Ground state of 5 logarithmic charges on the interval (−1, 1) beside 3 fixed charges

5 classical unit charges move on the interval (−1, 1), with the pair energy −ln|x − x′|. Each also has the energy U(x) = −ln|x + 1| − 5 ln|x| − 3 ln|x − 1|, from a charge 1 fixed at −1, a charge 5 fixed at 0 and a charge 3 fixed at 1. Find the lowest energy E₀, and how many charges lie on each side of 0.

Bounds, including the cost of any other n, are rounded outwards (lower ones down, upper ones up). Gaps come from the printed bounds.

With the order fixed, and the number n of charges left of 0, every term is convex, so the energy lies above its tangent plane and a stationary point is that sector's minimum. Following Stieltjes, let y = Π(x − x_i). The force on x_i from the other mobile charges is y″/(2y′), and must equal U′ = −1/(x + 1) − 5/x − 3/(x − 1). So (x³ − x)y″ + (18x² + 4x − 10)y′ vanishes at all 5 zeros of y, and is a multiple of y. The leading power fixes the factor as 110x + λ, with λ still free.

Moving 110xy to the left leaves a tridiagonal eigenvalue problem for λ:
1 ↦ −110x
x ↦ −92x² + 4x − 10
x² ↦ −72x³ + 8x² − 22x
x³ ↦ −50x⁴ + 12x³ − 36x²
x⁴ ↦ −26x⁵ + 16x⁴ − 52x³
x⁵ ↦ 20x⁵ − 70x⁴
The leading minors of λ minus this matrix, by the three-term recursion, are
λ
λ² − 4λ − 1100
λ³ − 12λ² − 3092λ + 8800
λ⁴ − 24λ³ − 5540λ² + 56272λ + 2745600
λ⁵ − 40λ⁴ − 7756λ³ + 176112λ² + 9884448λ − 66809600
λ⁶ − 60λ⁵ − 8776λ⁴ + 374912λ³ + 16445008λ² − 366913600λ − 3660800000

The last has 6 real roots. Each gives a y with a different n, as isolating its zeros in interval arithmetic shows, so every sector is covered. Σx and E use the unrounded zeros.
λ | Σx | zeros | n | E, at least
−74.836 | −3.648 | −0.965, −0.886, −0.765, −0.609, −0.422 | 5 | 23.8174
−41.085 | −2.349 | −0.959, −0.863, −0.717, −0.521, 0.711 | 4 | 18.8614
−7.813 | −1.07 | −0.949, −0.829, −0.638, 0.567, 0.779 | 3 | 18.199445
25.838 | 0.225 | −0.933, −0.768, 0.454, 0.652, 0.819 | 2 | 21.7217
60.655 | 1.564 | −0.898, 0.364, 0.545, 0.707, 0.847 | 1 | 29.5523
97.241 | 2.971 | 0.295, 0.455, 0.607, 0.746, 0.867 | 0 | 42.0509
Each sector attains its E, so 18.199445 ≤ E₀ ≤ 18.199446, with n = 3. Any other n costs at least 0.66 more. For n = 3, y ≈ x⁵ + 1.070x⁴ − 0.8905x³ − 1.018x² + 0.1736x + 0.2222.

Cluster bounds, for comparison. Averaging over all subsets of m charges, E is 20/(m(m − 1)) times the mean energy of a subset in the weaker field tU, with t = (m − 1)/4. The same equation gives a subset's minimum. The last column is the gap per pair, relative to the unit coupling.
m | t | best positions | minimum | factor | lower bound | gap
2 | 1/4 | −0.896, 0.705 | 0.97181 | 10 | 9.718 | 85%
3 | 1/2 | −0.936, −0.673, 0.709 | 4.28361 | 10/3 | 14.278 | 39%
4 | 3/4 | −0.951, −0.807, −0.575, 0.71 | 10.21751 | 5/3 | 17.029 | 12%